Second-order bounds on the dipole moment μ_z of 4-(dimethylamino)benzonitrile

4-(Dimethylamino)benzonitrile, C₉H₁₀N₂, has the SMILES CN(C)c1ccc(C#N)cc1, whose order numbers its heavy atoms. Its heavy atoms are held planar, with these (x, y, z) in Å and their images under x → −x and y → −y: C1 (0, −1.26, 2.33), N2 (0, 0, 1.60), C4 (0, 0, 0.22), C5 (0, 1.21, −0.52), C6 (0, 1.21, −1.91), C7 (0, 0, −2.63), C8 (0, 0, −4.05), N9 (0, 0, −5.22), H on C1 (0, −1.05, 3.40), H on C1 (0.89, −1.86, 2.10). The other hydrogens lie on the outer bisectors, with C–H = 1.09 Å. π means odd in x. Ĥ is the Coulomb Hamiltonian of 14 π electrons (64 more are frozen) in 10 orbitals: π₁² π₂² π₃² π₄² π₅² π₆² π₇² of Hartree–Fock (RHF) in 6-31G, and the lowest 3 of the 6 virtual π combinations closest to the STO-3G space. Its rounded integrals define a finite-basis problem, not the continuum one. Energies are in Eh, with totals counted from E(RHF) = −455.332 Eh. The Fock levels are π₁ −0.655 (27% on N2), π₂ −0.578 (47% on H), π₃ −0.542 (23% on C7), π₄ −0.481, π₅ −0.410 (29% on N2), π₆ −0.358 (26% each on C11 and C5), π₇ −0.292 (26% on N2), π₈ 0.176 (26% on C4), π₉ 0.218 (26% each on C10 and C6) and π₁₀ 0.348 (30% on C8). Percentages are uncertified weights of orbitals on atoms (all H together) and, below, of vectors in excitations i → a of the RHF determinant (only the largest are listed).

ψ is the lowest of 2528 ¹A₁ states (in C₂v), and A is the dipole moment μ_z, Σqz over all charges q, about the centre of nuclear charge (in D). Operators are projected on these states. Enclose ⟨A⟩ in ψ with a width quadratic in the error of the trial states φ: configuration interaction truncated by excitation rank. A sharp floor under the second level may be used. Bounds are rounded outwards. Widths are taken from the printed bounds; other table entries, intermediate steps and diagnostics use unrounded values.

As exceptions, shares of the width and ratios quoted in the text come from the printed numbers. The bound s on the sine of φ's angle to ψ is rounded up.

The one-electron matrix of A has the rounded eigenvalues −14.1 (×2), −11.1, −3.7, −0.9, 1.2, 5.8, 7.7, 14.3, 20.9, and the frozen electrons add 29.3. Filling the unrounded ones from either end with 7 pairs gives A₋ = −45 ≤ A ≤ A₊ = 120. The second ¹A₁ level (83% π₇ → π₈), rounded down, is β = 0.230. A verified Cholesky factorization of Ĥ − β plus a rank-one term proves that only ψ lies below it (this step needs the whole matrix, and is not timed below). Let E and a be the means in φ, r = (Ĥ − E)φ, σ = ‖r‖ and f = (A − a)φ. By Temple and Eckart, the sine of φ's angle to ψ is at most s = σ/√(σ² + (β − E)²).

For x ⊥ φ, subtracting [Ĥ, |x⟩⟨φ| − |φ⟩⟨x|] from A leaves ⟨A⟩ unchanged since ψ is an eigenstate (the hypervirial theorem). In φ, the mean becomes a′ = a − 2⟨r, x⟩ and the spread ρ = ‖f − Kx‖, where K is Ĥ − E projected off φ. Splitting ψ along and across φ then puts ⟨A⟩ between a′ ∓ 2sρ + s²(A∓ − a′ ∓ 2σ‖x‖), and solving Kx ≈ f removes the term linear in s.

CISDTQ has E = −0.0628 and σ = 0.01111, so s = 0.01111/√(0.01111² + 0.2928²) ≈ 0.0380. It has a = 7.071, ‖f‖ = 8.427 and ⟨r, f⟩ = 0.000209. On f, K has mean 0.37891 and root mean square 0.40325, so the best multiple is x = (0.37891/0.40325²) f = 2.33 f, with ρ = 8.427×√(1 − (0.37891/0.40325)²) ≈ 2.88. With x minimizing ρ among m vectors f, Kf, …:
m | ms | ρ | ‖x‖ | a′ | 2sρ | lower | upper
0 | – | 8.43 | 0 | 7.071 | 0.639 | 6.3 | 7.9
1 | 25 | 2.88 | 19.6 | 7.070 | 0.219 | 6.77 | 7.46
2 | 44 | 1.37 | 22.8 | 7.066 | 0.104 | 6.88 | 7.34
4 | 71 | 0.509 | 24.1 | 7.069 | 0.0386 | 6.95 | 7.28
8 | 100 | 0.0684 | 24.5 | 7.068 | 0.00519 | 6.98 | 7.24
16 | 160 | 0.00144 | 24.5 | 7.068 | 0.000109 | 6.99 | 7.24
32 | 280 | 6.51×10⁻⁷ | 24.5 | 7.068 | 4.94×10⁻⁸ | 6.99 | 7.24

At m = 8 the bounds are 7.068 − 0.00519 − 0.00144×(52.1 + 0.54) and 7.068 + 0.00519 + 0.00144×(112.9 + 0.54). The two terms in ρ are then 4.0% of the width, against 80% at m = 0. The last x is 72% π₇ → π₈ and 11% π₆ → π₉, and its largest contributions to a′ − a are −0.00064 (π₄² π₆² π₇ → π₈ π₉² π₁₀²), −0.00043 (π₄ π₅ π₆² π₇ → π₈ π₉² π₁₀²) and −0.00022 (π₄² π₅ π₆² π₇ → π₈² π₉² π₁₀²).

Diagonalization gives 7.07, from which these errors are counted. Each row uses the first m within 15% of its best width, and the last column divides its width by 0.511, the distance from RHF's 7.579 to the uncertified true 7.068 (A₋ or A₊ marks a bound no better than that):
φ | dimension | σ | s | error of a | of the last a′ | width at m = 0 | m used | lower | upper | relative width
RHF | 1 | 0.230 | 0.708 | 0.51 | −0.087 | 110 | 0 | −33 | 78 | 220
CISD | 136 | 0.0729 | 0.245 | 0.11 | 0.0036 | 20 | 4 | 3 | 15 | 23
CISDT | 604 | 0.0637 | 0.215 | 0.047 | 0.0056 | 15 | 4 | 4.2 | 12.7 | 17
CISDTQ | 1528 | 0.0111 | 0.0380 | 0.0026 | 0.00012 | 1.6 | 8 | 6.98 | 7.24 | 0.51
CISDTQ5 | 2268 | 0.00762 | 0.0261 | 0.00061 | 6.5×10⁻⁵ | 1.0 | 8 | 7.02 | 7.15 | 0.25

For RHF the commutator gains less than 15%. From CISD to CISDTQ5, s falls 9.4-fold, the plain width 20-fold and the corrected one 92-fold. The RHF value, 7.579, is first excluded by CISDTQ, and CISDTQ5 proves that correlation in this space lowers ⟨A⟩ by 0.42 to 0.56 D. ⟨A⟩ is positive, as CISD is the first to prove. Of the uncertified shift, −0.511, changes of occupation (chiefly π₆ −0.055, π₇ −0.043, π₈ +0.063, π₉ +0.060 and π₁₀ +0.038) supply 0.465. The other −0.976 is off-diagonal, A_pq times the density matrix, with its largest terms from π₇–π₈ (2×5.34×(−0.0388) ≈ −0.41), π₅–π₇ (2×8.48×(−0.0203) ≈ −0.34) and π₄–π₅ (2×10.1×(−0.0109) ≈ −0.22).